Choosing N-representability conditions beyond P, Q and G: one B–C σ bond and one B≡N bond of the molecule CB=NC with its B–N–C4 angle at 160°

The molecule C₂H₆BN (SMILES CB=NC, with its heavy atoms numbered from the left), with its B–N–C4 angle set to 160°. Its heavy atoms lie in the yz plane. Bond lengths in Å: C1–B 1.55; B–N 1.24. We keep 8 electrons in 8 localized RHF/6-31G* orbitals, and freeze the other 22. Filled in the mean field: 1 = σ(B–N), 2 = σ(C1–B), 3 = π(B–N), 4 = πx(B–N). Empty: 5 = π*(B–N), 6 = πx*(B–N), 7 = σ*(C1–B), 8 = σ*(B–N).

H = Σ h_pq E_pq + ½ Σ (pq|rs)(E_pq E_rs − δ_qr E_ps), where E_pq = a_p†a_q + b_p†b_q, and a and b annihilate up and down electrons. Our bounds are for this finite model, defined by these rounded integrals, with h_pq = h_qp, (pq|rs) = (qp|rs) = (rs|pq) and all others zero. Repulsion integrals under 15 were replaced by their mean field. All energies are in millihartree.
h11 = −4560, h22 = −3110, h33 = −3579, h44 = −3566, h55 = −2988, h66 = −3002, h77 = −2192, h88 = −2930, h12 = −23, h15 = 20, h17 = −94, h18 = 409, h23 = −8, h27 = 312, h28 = −81, h35 = 281, h46 = 302, h57 = 16, h58 = 41, h78 = 187
(11|11) = 788, (11|22) = 320, (11|33) = 582, (11|44) = 582, (11|55) = 491, (11|66) = 496, (11|77) = 341, (11|88) = 671, (22|22) = 663, (22|33) = 278, (22|44) = 283, (22|55) = 391, (22|66) = 388, (22|77) = 608, (22|88) = 356, (33|33) = 556, (33|44) = 500, (33|55) = 445, (33|66) = 421, (33|77) = 287, (33|88) = 521, (44|44) = 544, (44|55) = 416, (44|66) = 452, (44|77) = 292, (44|88) = 522, (55|55) = 467, (55|66) = 429, (55|77) = 394, (55|88) = 483, (66|66) = 469, (66|77) = 391, (66|88) = 486, (77|77) = 603, (77|88) = 370, (88|88) = 621
(13|13) = 87, (14|14) = 89, (15|15) = 25, (16|16) = 25, (18|18) = 133, (25|25) = 28, (26|26) = 28, (27|27) = 133, (28|28) = 16, (34|34) = 25, (35|35) = 108, (38|38) = 32, (46|46) = 113, (48|48) = 33, (56|56) = 19, (57|57) = 31, (58|58) = 47, (67|67) = 30, (68|68) = 47
(11|12) = −21, (11|17) = 36, (11|18) = −121, (11|27) = −69, (11|28) = 28, (11|35) = −75, (11|46) = −79, (11|78) = 29, (22|18) = 42, (22|27) = 29, (22|28) = −58, (22|35) = 69, (22|46) = 72, (33|17) = 15, (33|18) = −95, (33|27) = −50, (33|28) = 21, (33|35) = −105, (33|46) = −93, (33|78) = 16, (44|17) = 15, (44|18) = −91, (44|27) = −51, (44|28) = 21, (44|35) = −83, (44|46) = −101, (44|78) = 16, (55|18) = −15, (55|27) = −69, (66|18) = −20, (66|27) = −69, (77|18) = 44, (77|27) = 32, (77|28) = −45, (77|35) = 67, (77|46) = 69, (88|17) = 22, (88|18) = −85, (88|27) = −75, (88|28) = 17, (88|35) = −45, (88|46) = −48, (88|78) = 26
(13|25) = 17, (13|35) = 20, (13|58) = 52, (14|26) = 18, (14|68) = 55, (15|38) = 25, (16|48) = 27, (18|35) = 89, (18|46) = 93, (25|57) = −28, (25|58) = 20, (26|67) = −27, (26|68) = 20, (27|35) = −17, (27|46) = −17, (27|78) = −16, (34|56) = 15, (35|46) = 88, (57|58) = −18, (67|68) = −18

How cheaply can we bound the energy E of the lowest singlet to within 0.5? The variational 2-RDM (two-electron reduced density matrix) lower bound, or bootstrap, is a semidefinite program. Its unknowns are the one- and two-body moments (expectation values), and it minimizes ⟨H⟩ under conditions that the true state meets. The moments that it finds, the minimizer, need not be those of any state. They can be taken real, and averaged over spin rotations and the changes of orbitals' signs that leave H unchanged. We start with the sum rules ⟨N⟩ = 8, ⟨E_pq N⟩ = 8⟨E_pq⟩ and ⟨S²⟩ = 0, and with ⟨O†O⟩ ≥ 0 for every O that removes two electrons (the P condition), adds two (Q) or moves one (G). At each step we try further conditions, going on to larger ones, up to a limit, if none gains much. We shortlist them by their results, and from that list keep the cheapest that meets the target, or else the cheapest that gains at least nine tenths as much as the best.

For orbital 1, say, α1 = a1†a1, β1 = b1†b1, α1′ = 1 − α1, n1 = E11, m1 = 2 − n1, and S1 is its spin. A configuration lists the number of electrons in each orbital. The upper bound comes from a trial state, here the lowest singlet eigenvector, at −17385.57. Its main configurations, with their weights rounded down, are 22220000 94.3%, 22111100 1.6%, 22200200 0.94%, 22022000 0.86%, 20220020 0.47%, 12210101 0.42%. Numbers are computed in floating point unless they are called proved. Proved bounds are rounded outwards. Unproved energies and gains can be off by 1 in their last digit, as we round them so that they add up. Working uses the printed numbers, an expectation value given without working uses the unrounded moments, and a 0 may be a small number rounded.

Step 1. P, Q and G give −17394.29, which leaves a gap of 8.72. We show a few of the moments, rounded, in units of 10⁻⁴. We mostly pick ones that differ a lot from the trial state's, or that a test below depends on.
moment | meaning | trial state | minimizer
m4n6 | holes in πx(B–N) times electrons in πx*(B–N) | 650 | 841
S3·S4 | spin correlation of π(B–N) and πx(B–N) | −4 | 51
S3·S6 | spin correlation of π(B–N) and πx*(B–N) | 4 | −57
S4·S5 | spin correlation of πx(B–N) and π*(B–N) | 4 | −61
S5·S6 | spin correlation of π*(B–N) and πx*(B–N) | −4 | 59
E53² | a pair from π(B–N) to π*(B–N) | −1852 | −2101
E64² | a pair from πx(B–N) to πx*(B–N) | −1921 | −2149
Against the trial state, the minimizer changes the terms of H that move no electrons by +14.6. Among the others, it saves most on moving a pair from π(B–N) to π*(B–N) (−2.7), then a pair from πx(B–N) to πx*(B–N) (−2.6), then two electrons from π(B–N) and πx(B–N) to π*(B–N) and πx*(B–N) (−2.5).
With K = n5 + n6 + n7 + n8 electrons excited, ⟨K(K − 1)⟩/⟨K⟩ would be 1 for double excitations alone. It is 1.08 in the trial state and 2.03 in the minimizer, whose excitations come in larger bunches.

Erdahl's T1 condition is ⟨O†O + OO†⟩ ≥ 0 for any sum O of products of three annihilators. The three-body terms cancel. T2 is like T1, but for products of a creator followed by two annihilators. The negative eigenvalues of the whole T1 matrix, over spin orbitals, add up to −2175 in those units, with most weight on products of the orbitals 257 (5%), 267 (4%), 345 (4%) and 346 (4%). Those of T2 add up to −11180, led by 5†35 (2%), 6†46 (1%), 3†27 (1%) and 4†27 (1%).

To find the numbered tests, we scan thousands of simple inequalities at the minimizer, and pick a few that it breaks, favouring short ones with a large estimated gain.

(1) This tests the amplitude for moving two electrons from πx(B–N) and π*(B–N) to π(B–N) and πx*(B–N) with the T1 operators u = a3b4a6, v = a4b4a5 and w = b3a4a6, writing (u,v) for ⟨u†v + vu†⟩.
(u,u) = ⟨α3β4α6 + α3′β4′α6′⟩ = ⟨α6 + α3′β4′ − α3′α6 − β4′α6⟩ = 270 + 57 − 97 − 156 = 74
(v,v) = ⟨α4β4α5 + α4′β4′α5′⟩ = ⟨α5 + α4′β4′ − α4′α5 − β4′α5⟩ = 268 + 147 − 97 − 56 = 262
(w,w) = ⟨β3α4α6 + β3′α4′α6′⟩ = ⟨α6 + β3′α4′ − β3′α6 − α4′α6⟩ = 270 + 57 − 60 − 264 = 3
(u,v) = ⟨a3†a6†a5a4⟩ = −164
(u,w) = ⟨−a3†b4†b3a4⟩ = 34
(v,w) = ⟨−a6†b3†b4a5⟩ = −30
For O = 3u + 2v − w, (O,O) = 9(74) + 4(262) + 3 + 12(−164) − 6(34) − 4(−30) = −335, which is impossible. The trial state gives 84. Mixing in 335/419 ≈ 80% of the trial state would repair it, so alone it can close at most that much of the gap.

Braces limit O to some orbitals. Three sets in braces give the orbitals for each of O's three factors. Doublet or quartet limits O to that spin. Three-positivity is ⟨O†O⟩ ≥ 0 for every O with terms of degree one and three, with the three-body moments as new unknowns.
A condition's cost is its number of Lagrange multipliers: one for an equation or inequality, and r(r + 1)/2 for each spin block with r rows, which makes 6304 for P, Q and G. Its least eigenvalue is that of its matrix at the current minimizer, in the moments' units, with a row for each distinct product of operators. Its gain is the rise in the bound when we add it and solve again. Higher moments are chosen to make the least eigenvalue as large as possible, even where kept conditions share them.
To search for good orbitals for a type of condition, we estimate the gains of many choices, solve with up to three of the most promising, and list the best. Other candidates may just take the orbitals of a numbered test. In all we solve with 16 conditions, and list 9.
condition | cost | least eigenvalue | gain
(1) alone | 1 | – | 0.38
(1) with any coefficients | 6 | −30 | 0.38
T1 on {3,4,5,6} | 220 | −38 | 0.70
quartet T2 on {3,4,5,6} | 300 | −42 | 0.57
T2 on {2,5,7} | 423 | −7.4 | 0.21
T1 on {3,4,5,6,8} | 875 | −39 | 0.79
T2 on {4,5,6}†{3,4,5}{3,5,6} | 1074 | −54 | 0.64
three-positivity on {2,5,7} | 1094 | −18 | 0.38
T1 on {1,4,6}{1,4,6,8}{3,4,5,6} | 1217 | −35 | 1.26
We keep T1 on {1,4,6}{1,4,6,8}{3,4,5,6}, and the gap falls to 7.46.

Step 2.
moment | meaning | trial state | minimizer
m2m4 | holes in σ(C1–B) times holes in πx(B–N) | 8 | 164
m2n5 | holes in σ(C1–B) times electrons in π*(B–N) | 17 | 174
m3n5 | holes in π(B–N) times electrons in π*(B–N) | 628 | 792
E43E65 | electrons from π(B–N) to πx(B–N) and from π*(B–N) to πx*(B–N) | 11 | 69
E53E64 | electrons from π(B–N) to π*(B–N) and from πx(B–N) to πx*(B–N) | −2580 | −2802
⟨K(K − 1)⟩/⟨K⟩ is 1.82, against 1.08 in the trial state.

The negative eigenvalues of T1 add up to −1538, led by 257 (5%), 267 (4%), 335 (3%) and 148 (3%). Those of T2 add up to −7810, led by 3†27 (2%), 5†35 (2%), 2†25 (1%) and 2†26 (1%).

(2) This tests the amplitude for moving two electrons from π(B–N) and π*(B–N) to πx(B–N) and πx*(B–N) with the T1 operators u = a3b3a5 and v = a3b4a6.
(u,u) = ⟨α3β3α5 + α3′β3′α5′⟩ = ⟨α5 + α3′β3′ − α3′α5 − β3′α5⟩ = 264 + 125 − 259 − 137 = −7, which is already impossible
(v,v) = ⟨α3β4α6 + α3′β4′α6′⟩ = ⟨α6 + α3′β4′ − α3′α6 − β4′α6⟩ = 263 + 67 − 67 − 137 = 126
(u,v) = ⟨a6†b4†b3a5⟩ = 31
For O = 6u − v, (O,O) = 36(−7) + 126 − 12(31) = −498, which is impossible. The trial state gives 267.

(3) X = α3′ + β3′ − α5 takes integer values, so X(X − 1) ≥ 0.
⟨½X(X − 1)⟩ = ⟨α5 + α3′β3′ − α3′α5 − β3′α5⟩ = 264 + 125 − 259 − 137 = −7, which is impossible. The trial state gives 5.9.

T2′ extends T2 by letting each of its two squares add its own single annihilators, on any of the same orbitals, to O. We can ask that a few orbitals have a positive reduced density matrix, with only the electron numbers and spins that the other orbitals can complete. Its higher moments are new unknowns, shared with any other condition on those orbitals. A density matrix has a row for each allowed state.
We solve with 20 conditions, and list 12. From a long list like this one we also drop some at random, but never the best of all.
condition | cost | least eigenvalue | gain
(2) with any coefficients | 3 | −14 | 0.13
(3) for every choice of orbitals | 56 | – | 0.05
quartet T2 on {2,3,7,8}†{2,5,7}{3,5,7} | 300 | −17 | 0.42
T2 on {2,5,7} | 423 | −11 | 0.19
T1 on {3,4,5,6,8} | 875 | −21 | 0.30
T1 on {2,3,5,7,8} | 875 | −25 | 0.65
density matrix of {3,4,5,6} | 945 | −0.61 | 0.42
density matrix of {1,2,7,8} | 945 | −0.60 | 1.60
three-positivity on {2,5,7} | 1094 | −15 | 0.28
T1 on {1,2,3,5,7,8} | 2695 | −33 | 1.55
quartet T2 on {2,3,5,7,8}†{1,3,5,7,8}{2,3,5,7,8} | 2850 | −32 | 1.50
T2′ on {2,3,5,7}†{1,2}{1,3,7,8} | 3034 | −17 | 0.62
We keep the density matrix of {1,2,7,8}, and the gap falls to 5.86.

Step 3.
moment | meaning | trial state | minimizer
m2m3 | holes in σ(C1–B) times holes in π(B–N) | 8 | 175
m2n5 | holes in σ(C1–B) times electrons in π*(B–N) | 17 | 188
m2n7 | holes in σ(C1–B) times electrons in σ*(C1–B) | 209 | 256
E81² | a pair from σ(B–N) to σ*(B–N) | −835 | −966
E63E54 | electrons from π(B–N) to πx*(B–N) and from πx(B–N) to π*(B–N) | 1222 | 1453
⟨K(K − 1)⟩/⟨K⟩ is 1.72, against 1.08 in the trial state.

The negative eigenvalues of T1 add up to −1063, led by 257 (6%), 335 (5%), 267 (4%) and 256 (4%). Those of T2 add up to −5757, led by 5†35 (2%), 3†27 (2%), 4†25 (2%) and 2†25 (2%).

(4) X = β3′ + α7 − α2′ takes integer values, so X(X − 1) ≥ 0.
⟨½X(X − 1)⟩ = ⟨α2′ − α2′β3′ − α2′α7 + β3′α7⟩ = 76 − 46 − 65 + 28 = −7, which is impossible. The trial state gives 6.2. So alone it can close at most 7/13.2 ≈ 53% of the gap.

We solve with 13 conditions, and list 8.
condition | cost | least eigenvalue | gain
(4) alone | 1 | – | 0.03
density matrix of {2,3,7} | 105 | −2.0 | 0.19
T2 on {2,3,7} | 423 | −12 | 0.09
T1 on {1,3,4,5,8} | 875 | −21 | 0.42
density matrices of {1,3,5,8} and {1,4,6,8} | 1890 | −0.53 | 1.77
T2′ on {2,3,5,7}†{3,5}{1,2,5,7} | 2891 | −18 | 0.23
T2 on {2,3,5,7}†{2,3,5}{1,2,5,7,8} | 6636 | −29 | 0.51
T1 on {1,2,3,5,6,7,8} | 6958 | −32 | 1.24
We keep the density matrices of {1,3,5,8} and {1,4,6,8}, and the gap falls to 4.09.

Step 4.
moment | meaning | trial state | minimizer
m2m4 | holes in σ(C1–B) times holes in πx(B–N) | 8 | 156
m2n5 | holes in σ(C1–B) times electrons in π*(B–N) | 17 | 159
m2n6 | holes in σ(C1–B) times electrons in πx*(B–N) | 17 | 155
E53² | a pair from π(B–N) to π*(B–N) | −1852 | −2010
E53E64 | electrons from π(B–N) to π*(B–N) and from πx(B–N) to πx*(B–N) | −2580 | −2742
Against the trial state, the minimizer changes the terms of H that move no electrons by +8.7. Among the others, it saves most on moving two electrons from π(B–N) and πx(B–N) to π*(B–N) and πx*(B–N) (−2.9), then a pair from π(B–N) to π*(B–N) (−1.7), then a pair from πx(B–N) to πx*(B–N) (−1.6).
⟨K(K − 1)⟩/⟨K⟩ is 1.55, against 1.08 in the trial state.

The negative eigenvalues of T1 add up to −889, led by 257 (7%), 347 (7%), 267 (6%) and 348 (6%). Those of T2 add up to −4219, led by 4†27 (2%), 3†27 (2%), 2†34 (2%) and 7†56 (2%).

We solve with 10 conditions, and list 7.
condition | cost | least eigenvalue | gain
T1 on {2,5,6,7,8} | 875 | −8.8 | 0.25
T2 on {2,3,5,7} | 2380 | −22 | 0.14
T2′ on {2,3,5,7}†{2,3,5}{3,5,7} | 2380 | −20 | 0.13
T1 on {1,2,3,5,6,7,8} | 6958 | −26 | 0.61
T2′ on {2,5,6,7,8} | 10455 | −27 | 0.72
all of T1 | 15792 | −29 | 1.25
T2′ on {1,2,5,7,8}†{2,3,4,5,6}{2,3,4,5,6,7} | 21186 | −26 | 0.65
We keep all of T1, and the gap falls to 2.84.

Step 5.
moment | meaning | trial state | minimizer
m3 | holes in π(B–N) | 440 | 487
m4 | holes in πx(B–N) | 447 | 492
n5 | electrons in π*(B–N) | 442 | 489
E64² | a pair from πx(B–N) to πx*(B–N) | −1921 | −2034
E53E64 | electrons from π(B–N) to π*(B–N) and from πx(B–N) to πx*(B–N) | −2580 | −2718

The negative eigenvalues of T2 add up to −439, led by 6†46 (4%), 5†35 (4%), 2†25 (3%) and 5†38 (3%).

We solve with 7 conditions, and list 6.
condition | cost | least eigenvalue | gain
T2′ on {1,2,4,6,8}†{4,6}{1,2,4,6,7} | 4908 | −1.4 | 0.00
three-positivity on {2,5,6,7} | 5732 | −0.58 | 0.03
T2′ on {2,5,6,7,8} | 10455 | −4.8 | 0.13
three-positivity on {2,5,6,7,8} | 21330 | −4.0 | 0.34
T2′ on {1,3,4,5,6,8} | 30201 | −5.4 | 0.51
T2′ on {1,2,3,4,5,6,8}†{1,3,4,6}{1,3,4,5,6,7,8} | 51957 | −19 | 0.93
We keep T2′ on {1,2,3,4,5,6,8}†{1,3,4,6}{1,3,4,5,6,7,8}, and the gap falls to 1.91.

Step 6.
moment | meaning | trial state | minimizer
m2m3 | holes in σ(C1–B) times holes in π(B–N) | 8 | 52
m2n5 | holes in σ(C1–B) times electrons in π*(B–N) | 17 | 59
m3n7 | holes in π(B–N) times electrons in σ*(C1–B) | 9 | 45
E53² | a pair from π(B–N) to π*(B–N) | −1852 | −1942
E64² | a pair from πx(B–N) to πx*(B–N) | −1921 | −1993

The negative eigenvalues of T2 add up to −244, led by 5†35 (6%), 2†27 (6%), 2†25 (6%) and 2†23 (5%).

condition | cost | least eigenvalue | gain
quartet T2 | 25200 | −3.0 | 0.12
T2′ on {1,3,4,5,6,8} | 30201 | −1.8 | 0.09
T2′ on {1,2,5,6,7,8}†{1,2,7,8}{2,3,5,6,7} | 31818 | −5.5 | 0.18
We keep T2′ on {1,2,5,6,7,8}†{1,2,7,8}{2,3,5,6,7}, and the gap falls to 1.73.

In one more step we solve with 2 conditions, but find none that narrows the gap, so we stop.

These six additions cost 103619, and fall short of the target. Leaving out each addition in turn would lose 0.00, 0.11, 0.08, 0.22, 1.00 and 0.18. For comparison, P, Q and G would leave 3.66 with all of T1 at a cost of 15792, or 0.39 with all of T2′ at a cost of 164856.

For the conditions that we kept, the Lagrange multipliers write H as a constant plus terms with nonnegative expectation values (a sum-of-squares certificate, too long to print). Rounding them and the trial state, checking in exact arithmetic and rounding the result outwards proves −17387.31 ≤ E ≤ −17385.56.
Evaluating the certificate in the trial state shows where the remaining gap is, rounded so as to add up: 0.03 in P, 0.05 in Q, 0.34 in G, 0.06 in the density matrix of {1,2,7,8}, 0.10 in the density matrices of {1,3,5,8} and {1,4,6,8}, 0.22 in all of T1, 0.74 in T2′ on {1,2,3,4,5,6,8}†{1,3,4,6}{1,3,4,5,6,7,8} and 0.19 in T2′ on {1,2,5,6,7,8}†{1,2,7,8}{2,3,5,6,7}. The other condition has under 0.01.